Bounding an observable with 2-RDM conditions: two C–N σ bonds and one lone pair of trimethylamine with its C1–N, N–C3 and N–C4 bonds stretched to 2.25 Å

Trimethylamine (C₃H₉N, SMILES CN(C)C, with its heavy atoms numbered from the left), with its C1–N, N–C3 and N–C4 bonds stretched from 1.45 to 2.25 Å. We keep 6 electrons in 5 localized RHF/6-31G orbitals, and freeze the other 28. Filled in the mean field: 1 = s(N), 2 = σ(C1–N), 3 = σ(N–C3). Empty: 4 = σ*(C1–N), 5 = σ*(N–C3).

H = Σ h_pq E_pq + ½ Σ (pq|rs)(E_pq E_rs − δ_qr E_ps), where E_pq = a_p†a_q + b_p†b_q, and a and b annihilate up and down electrons. Our bounds are for this finite model, defined by these rounded integrals, with h_pq = h_qp, (pq|rs) = (qp|rs) = (rs|pq) and all others zero. Repulsion integrals under 12 were replaced by their mean field. All energies are in millihartree.
h11 = −3218, h22 = −2411, h33 = −2411, h44 = −2116, h55 = −2116, h12 = −164, h13 = −164, h14 = 52, h15 = −52, h23 = −126, h24 = 594, h25 = 20, h34 = −20, h35 = −594, h45 = −36
(11|11) = 765, (11|22) = 449, (11|33) = 449, (11|44) = 446, (11|55) = 446, (22|22) = 489, (22|33) = 348, (22|44) = 481, (22|55) = 332, (33|33) = 489, (33|44) = 332, (33|55) = 481, (44|44) = 516, (44|55) = 321, (55|55) = 516
(12|12) = 46, (13|13) = 46, (14|14) = 52, (15|15) = 52, (23|23) = 19, (24|24) = 173, (25|25) = 14, (34|34) = 14, (35|35) = 173, (45|45) = 15
(11|12) = −21, (11|13) = −21, (11|14) = 21, (11|15) = −21, (11|23) = 17, (11|24) = −184, (11|25) = −17, (11|34) = 17, (11|35) = 184, (11|45) = 45, (22|12) = 40, (22|14) = −37, (22|23) = 23, (22|24) = −46, (22|34) = −18, (22|35) = 114, (33|13) = 40, (33|15) = 37, (33|23) = 23, (33|24) = −114, (33|25) = 18, (33|35) = 46, (44|12) = 25, (44|14) = −29, (44|23) = 12, (44|25) = −15, (44|34) = −16, (44|35) = 113, (44|45) = 12, (55|13) = 25, (55|15) = 29, (55|23) = 12, (55|24) = −113, (55|25) = 16, (55|34) = 15, (55|45) = 12
(12|14) = −47, (13|15) = 47, (14|15) = 16, (23|24) = −23, (23|35) = 23, (24|35) = −64, (24|45) = −20, (35|45) = 20

We want two-sided bounds on A = S2·S4, the spin correlation of σ(C1–N) and σ*(C1–N), in the lowest singlet. Which conditions matter for it? The variational 2-RDM (two-electron reduced density matrix) lower bound, or bootstrap, is a semidefinite program. Its unknowns are the one- and two-body moments (expectation values), and it minimizes ⟨H⟩ under conditions that the true state meets. The moments that it finds, the minimizer, need not be those of any state. They can be taken real, and averaged over spin rotations. We start with the sum rules ⟨N⟩ = 6, ⟨E_pq N⟩ = 6⟨E_pq⟩ and ⟨S²⟩ = 0, and with ⟨O†O⟩ ≥ 0 for every O that removes two electrons (the P condition), adds two (Q) or moves one (G). To bound A, we minimize ⟨A⟩ or ⟨−A⟩ instead, with the ceiling ⟨H⟩ ≤ −9698.37, which is just above the energy of the trial state. At each step we try further conditions, going on to larger ones, up to a limit, if none gains much. We shortlist them by their results, and from that list keep the cheapest that narrows the range at least two thirds as much as the best. Tables also give the gain in the energy bound.

For orbital 1, say, α1 = a1†a1, β1 = b1†b1, α1′ = 1 − α1, n1 = E11, m1 = 2 − n1, S1 is its spin, and z1 and d1 project on zero and double occupation. A configuration lists the number of electrons in each orbital. We compare with a trial state, here the lowest singlet eigenvector, at −9698.382. Its main configurations, with their weights rounded down, are 22200 78.3%, 20220 7.9%, 22002 7.9%, 20022 0.93%, 11220 0.63%, 12102 0.63%. Numbers are computed in floating point unless they are called proved. Proved bounds are rounded outwards. Unproved energies and gains can be off by 1 in their last digit, as we round them so that they add up. Working uses the printed numbers, an expectation value given without working uses the unrounded moments, and a 0 may be a small number rounded.

The trial state has ⟨A⟩ = −0.0049. Adding λA to H, made Hermitian, would change its energy by λ⟨A⟩ − ½χλ² to second order, with χ = 0.0127 per hartree. So actual states with a small extra energy g can shift ⟨A⟩ by about √(2χg). P, Q and G bound the energy by −9703.400, which is g = 5.030 below the ceiling, and that suggests a range of ±0.0113. Diagonalizing H + λA for all λ shows that actual singlet states within that g shift it by −0.0185 and +0.0090 at most.

Step 1. The range is −0.0311 to 0.0055, a width of 0.0366. We always look at the end that is further from the trial state's value. Here that is the lower end, the minimizer of ⟨A⟩. We show a few of the moments, rounded, in units of 10⁻⁴. We mostly pick ones that differ a lot from the trial state's, or that A or a test below depends on.
moment | meaning | trial state | minimizer
m3n4 | holes in σ(N–C3) times electrons in σ*(C1–N) | 586 | 1304
n4n5 | electrons in σ*(C1–N) times electrons in σ*(N–C3) | 566 | 1323
S2·S4 | spin correlation of σ(C1–N) and σ*(C1–N) | −49 | −311
E42 | an electron from σ(C1–N) to σ*(C1–N) | 346 | 926
E42n4 | an electron from σ(C1–N) to σ*(C1–N), times electrons in σ*(C1–N) | −274 | −745
E42E53 | electrons from σ(C1–N) to σ*(C1–N) and from σ(N–C3) to σ*(N–C3) | 1212 | 2909
E53E24 | electrons from σ(N–C3) to σ*(N–C3) and from σ*(C1–N) to σ(C1–N) | −785 | −1757
Against the trial state, the minimizer changes the terms of H that move no electrons by +31.70. Among the others, it saves most on moving two electrons from σ(C1–N) and σ(N–C3) to σ*(C1–N) and σ*(N–C3) (−21.73), then an electron from σ(C1–N) to σ*(C1–N) (−7.51).

In the first two steps we search separately for broken equations ⟨[H, E_pq]⟩ = 0, and may reserve a numbered test for one of them, even if other kinds of test promise more. To find the other numbered tests, we scan thousands of simple inequalities at the minimizer, and pick a few that it breaks, favouring short ones with a large estimated gain.

(1) An eigenstate's energy doesn't change to first order when σ*(C1–N) is rotated into σ(C1–N), so ⟨[H, E24]⟩ = 0. We write out the commutator's largest terms, with the moments as plain numbers, and add the others last.
⟨[H, E24]⟩ = ⟨−594 E42 + 226 n5 − 228 m3 − 46 E42² + 311 E42n4 + 338 E42m2 − 113 m2n5 + …⟩ = −594(0.0926) + 226(0.2413) − 228(0.2202) − 46(−0.5428) + 311(−0.0745) + 338(−0.0562) − 113(0.1338) + 28.54 ≈ −54.45, which is impossible.

Erdahl's T2 condition is ⟨O†O + OO†⟩ ≥ 0 for any sum O of products of a creator followed by two annihilators. The three-body terms cancel.
(2) This tests the amplitude for moving an electron from σ(C1–N) to σ*(C1–N) with the T2 operators u = b2†a2a4, v = b4†a2a4 and w = b4†a4a5, writing (u,v) for ⟨u†v + vu†⟩.
(u,u) = ⟨α2β2′α4 + α2′β2α4′⟩ = ⟨½ m2 − z2 + ⅔ S2·S4⟩ = ½(2468) − 944 + ⅔(−311) ≈ 83
(v,v) = ⟨α2α4β4′ + α2′α4′β4⟩ = ⟨½ n4 − d4 + ⅔ S2·S4⟩ = ½(2681) − 1026 + ⅔(−311) ≈ 107
(w,w) = ⟨α4β4′α5 + α4′β4α5′⟩ = ⟨½ n4 − d4 + ⅔ S4·S5⟩ = ½(2681) − 1026 + ⅔(−85) ≈ 258
(u,v) = ⟨b4†b2α2′ − b4†b2α4⟩ = ⟨−½ E42n4 + ½ E42m2⟩ = −½(−745) + ½(−562) = 91.5
(u,w) = ⟨a5†b2†b4a2⟩ = ⟨−⅙ E54m2 + ⅓ E52E24⟩ = −⅙(−334) + ⅓(−369) ≈ −67
(v,w) = ⟨−a5†a2α4 + a5†a2β4⟩ = ⟨⅙ E52n4 + ⅓ E42E54⟩ = ⅙(265) + ⅓(314) ≈ 149
For O = 2u − 2v + w, (O,O) = 4(83) + 4(107) + 258 − 8(91.5) + 4(−67) − 4(149) = −578, which is impossible. The trial state gives 214.

T1 is like T2, but for products of three annihilators.
(3) This tests the amplitude for moving two electrons from σ(N–C3) and σ*(C1–N) to σ(C1–N) and σ*(N–C3) with the T1 operators u = a3a4b5, v = a2a3b5 and w = a2a5b5.
(u,u) = ⟨α3α4β5 + α3′α4′β5′⟩ = ⟨½ m3 − ¼ m3n4 − ¼ m3n5 + ¼ n4n5 + ⅓ S3·S4 − ⅓ S3·S5 − ⅓ S4·S5⟩ = ½(2202) − ¼(1304) − ¼(4054) + ¼(1323) + ⅓(−10) − ⅓(−115) − ⅓(−85) ≈ 156
(v,v) = ⟨α2α3β5 + α2′α3′β5′⟩ = ⟨½ n5 + ¼ m2m3 − ¼ m2n5 − ¼ m3n5 + ⅓ S2·S3 − ⅓ S2·S5 − ⅓ S3·S5⟩ = ½(2413) + ¼(1089) − ¼(1338) − ¼(4054) + ⅓(−43) − ⅓(−16) − ⅓(−115) ≈ 160
(w,w) = ⟨α2α5β5 + α2′α5′β5′⟩ = ⟨½ m2 + d5 − ½ m2n5⟩ = ½(2468) + 1034 − ½(1338) = 1599
(u,v) = ⟨a4†a2α3′ − a4†a2β5⟩ = ⟨⅙ E42m3 − ⅓ E42n5 + ⅙ E43E32 − ⅙ E52E45⟩ = ⅙(168) − ⅓(227) + ⅙(97) − ⅙(−30) = −26.5
(u,w) = ⟨a2†a5†a4a3⟩ = ⟨⅙ E23E54 − ⅙ E53E24⟩ = ⅙(1378) − ⅙(−1757) = 522.5
(v,w) = ⟨−a5†a3α2′ + a5†a3β5⟩ = ⟨½ E53n5 − ⅙ E53m2 − ⅙ E52E23⟩ = ½(346) − ⅙(−43) − ⅙(−51) ≈ 189
For O = 3u + v − w, (O,O) = 9(156) + 160 + 1599 + 6(−26.5) − 6(522.5) − 2(189) = −509, which is impossible. The trial state gives 815.

Braces limit O to some orbitals. Three sets in braces give the orbitals for each of O's three factors. Doublet or quartet limits O to that spin. We can ask that a few orbitals have a positive reduced density matrix, with only the electron numbers and spins that the other orbitals can complete. Its higher moments are new unknowns, shared with any other condition on those orbitals. A triangle inequality says that the probabilities of an occupation pattern on three spin orbitals and of its opposite have a nonnegative sum. The Brillouin conditions are ⟨[H, E_pq]⟩ = 0, which holds in any eigenstate.
A condition's cost is its number of Lagrange multipliers: one for an equation or inequality, and r(r + 1)/2 for each spin block with r rows, which makes 1000 for P, Q and G.
To search for good orbitals for a type of condition, we estimate the gains of many choices for the end that we look at, solve with up to three of the most promising, and list the best for that end. Other candidates may just take the orbitals of a numbered test. In all we solve with 16 conditions, and list 10.
condition | cost | energy gain | least ⟨A⟩ | greatest ⟨A⟩ | width
(1) alone | 1 | 0.000 | −0.0278 | 0.0048 | 0.0326
(3) with any coefficients | 6 | 0.107 | −0.0304 | 0.0055 | 0.0359
(2) with any coefficients | 6 | 0.140 | −0.0291 | 0.0055 | 0.0346
quartet T1 on {1,2,3,4} | 10 | 0.000 | −0.0311 | 0.0055 | 0.0366
Brillouin conditions | 10 | 0.000 | −0.0267 | 0.0044 | 0.0311
density matrix of {2,5} | 15 | 0.000 | −0.0311 | 0.0055 | 0.0366
(2) for every choice of orbitals | 60 | 0.098 | −0.0292 | 0.0055 | 0.0347
quartet T2 on {1,2,3,4,5}†{3,5}{4,5} | 120 | 0.990 | −0.0256 | 0.0042 | 0.0298
(3) for every choice of orbitals | 120 | 0.087 | −0.0305 | 0.0054 | 0.0359
all triangle inequalities | 240 | 0.000 | −0.0311 | 0.0055 | 0.0366
The Brillouin conditions close 0% of the energy gap, but 15% of the range. We keep the Brillouin conditions.

Step 2. We look at the lower end, the minimizer of ⟨A⟩.
moment | meaning | trial state | minimizer
m2n5 | holes in σ(C1–N) times electrons in σ*(N–C3) | 586 | 1351
n4n5 | electrons in σ*(C1–N) times electrons in σ*(N–C3) | 566 | 1376
S2·S4 | spin correlation of σ(C1–N) and σ*(C1–N) | −49 | −267
E42 | an electron from σ(C1–N) to σ*(C1–N) | 346 | 286
E42E53 | electrons from σ(C1–N) to σ*(C1–N) and from σ(N–C3) to σ*(N–C3) | 1212 | 3214
With K = n4 + n5 electrons excited, ⟨K(K − 1)⟩/⟨K⟩ would be 1 for double excitations alone. It is 1.17 in the trial state and 1.36 in the minimizer, whose excitations come in larger bunches.

T2′ extends T2 by letting each of its two squares add its own single annihilators, on any of the same orbitals, to O.
We solve with 8 conditions, and list 3.
condition | cost | energy gain | least ⟨A⟩ | greatest ⟨A⟩ | width
T1 on {2,3,4} | 37 | 0.069 | −0.0246 | 0.0044 | 0.0290
T2′ on {2,4}†{4}{2,3} | 115 | 0.196 | −0.0242 | 0.0044 | 0.0286
T1 on {2,5}{2,3,4}{3,4,5} | 181 | 1.074 | −0.0200 | 0.0028 | 0.0228
We keep T1 on {2,5}{2,3,4}{3,4,5}.

Step 3. We look at the lower end, the minimizer of ⟨A⟩.
moment | meaning | trial state | minimizer
n4 | electrons in σ*(C1–N) | 2183 | 2488
S2·S4 | spin correlation of σ(C1–N) and σ*(C1–N) | −49 | −200
S3·S5 | spin correlation of σ(N–C3) and σ*(N–C3) | −49 | −156
E21 | an electron from s(N) to σ(C1–N) | 493 | 631
E42E53 | electrons from σ(C1–N) to σ*(C1–N) and from σ(N–C3) to σ*(N–C3) | 1212 | 2780

The stability condition is ⟨[O†, [H, O]]⟩ ≥ 0 for every combination O of the E_pq, which keeps N and S and so can't lower the energy.
We solve with 20 conditions, and list 9.
condition | cost | energy gain | least ⟨A⟩ | greatest ⟨A⟩ | width
T1 on {1,2,4} | 37 | 0.040 | −0.0190 | 0.0027 | 0.0217
quartet T1 | 55 | 0.000 | −0.0200 | 0.0028 | 0.0228
T1 on {4}{1,2,3}{1,2,4} | 72 | 0.096 | −0.0191 | 0.0026 | 0.0217
density matrix of {2,3,4} | 91 | 0.109 | −0.0190 | 0.0025 | 0.0215
T1 on {1,2,4,5} | 220 | 0.300 | −0.0180 | 0.0022 | 0.0202
stability condition | 325 | 0.000 | −0.0200 | 0.0028 | 0.0228
density matrix of {2,3,4,5} | 475 | 2.756 | −0.0112 | −0.0019 | 0.0093
T2′ on {2,3,4} | 606 | 0.057 | −0.0193 | 0.0028 | 0.0221
T2′ on {1,2,4,5}†{4}{2,3,5} | 673 | 0.424 | −0.0184 | 0.0024 | 0.0208
We keep the density matrix of {2,3,4,5}.

Step 4. We look at the lower end, the minimizer of ⟨A⟩.
moment | meaning | trial state | minimizer
n4n5 | electrons in σ*(C1–N) times electrons in σ*(N–C3) | 566 | 747
S2·S4 | spin correlation of σ(C1–N) and σ*(C1–N) | −49 | −112
S3·S5 | spin correlation of σ(N–C3) and σ*(N–C3) | −49 | −101
E21 | an electron from s(N) to σ(C1–N) | 493 | 538
E42E53 | electrons from σ(C1–N) to σ*(C1–N) and from σ(N–C3) to σ*(N–C3) | 1212 | 2040

We solve with 10 conditions, and list 4.
condition | cost | energy gain | least ⟨A⟩ | greatest ⟨A⟩ | width
T2 on {1,2} | 39 | 0.000 | −0.0112 | −0.0019 | 0.0093
T1 on {1,2,4,5} | 220 | 0.150 | −0.0101 | −0.0019 | 0.0082
density matrices of {1,2,3}, {1,2,4} and {1,2,5} | 273 | 0.327 | −0.0095 | −0.0021 | 0.0074
quartet T2 on {1,2,4,5} | 300 | 0.040 | −0.0108 | −0.0020 | 0.0088
We keep the density matrices of {1,2,3}, {1,2,4} and {1,2,5}.

Step 5. We look at the lower end, the minimizer of ⟨A⟩.
moment | meaning | trial state | minimizer
n4n5 | electrons in σ*(C1–N) times electrons in σ*(N–C3) | 566 | 719
S2·S4 | spin correlation of σ(C1–N) and σ*(C1–N) | −49 | −95
S3·S5 | spin correlation of σ(N–C3) and σ*(N–C3) | −49 | −88
E21 | an electron from s(N) to σ(C1–N) | 493 | 522
E42E53 | electrons from σ(C1–N) to σ*(C1–N) and from σ(N–C3) to σ*(N–C3) | 1212 | 1867

We solve with 11 conditions, and list 6.
condition | cost | energy gain | least ⟨A⟩ | greatest ⟨A⟩ | width
T1 on {5}{2,3,5}{1,2,3,4} | 151 | 0.043 | −0.0093 | −0.0021 | 0.0072
T1 on {1,3,4,5} | 220 | 0.158 | −0.0089 | −0.0023 | 0.0066
all triangle inequalities | 240 | 0.000 | −0.0095 | −0.0021 | 0.0074
stability condition | 325 | 0.000 | −0.0095 | −0.0021 | 0.0074
quartet T2 on {1,2,3,4,5}†{1,4,5}{3,4,5} | 465 | 0.126 | −0.0091 | −0.0022 | 0.0069
density matrix of {1,2,3,5} | 475 | 0.721 | −0.0066 | −0.0037 | 0.0029
We keep the density matrix of {1,2,3,5}.

For comparison, we add whole conditions to P, Q and G in place of ours.
condition | cost | energy gap | width | width with the Brillouin conditions too
all of T1 | 875 | 1.401 | 0.0142 | 0.0112
all of T2′ | 10455 | 0.232 | 0.0052 | 0.0038

For the conditions that we kept, the Lagrange multipliers write A and −A as constants plus terms with nonnegative expectation values (sum-of-squares certificates, too long to print). Rounding them and the trial state, checking in exact arithmetic and rounding the result outwards proves −0.0066 ≤ ⟨A⟩ ≤ −0.0036.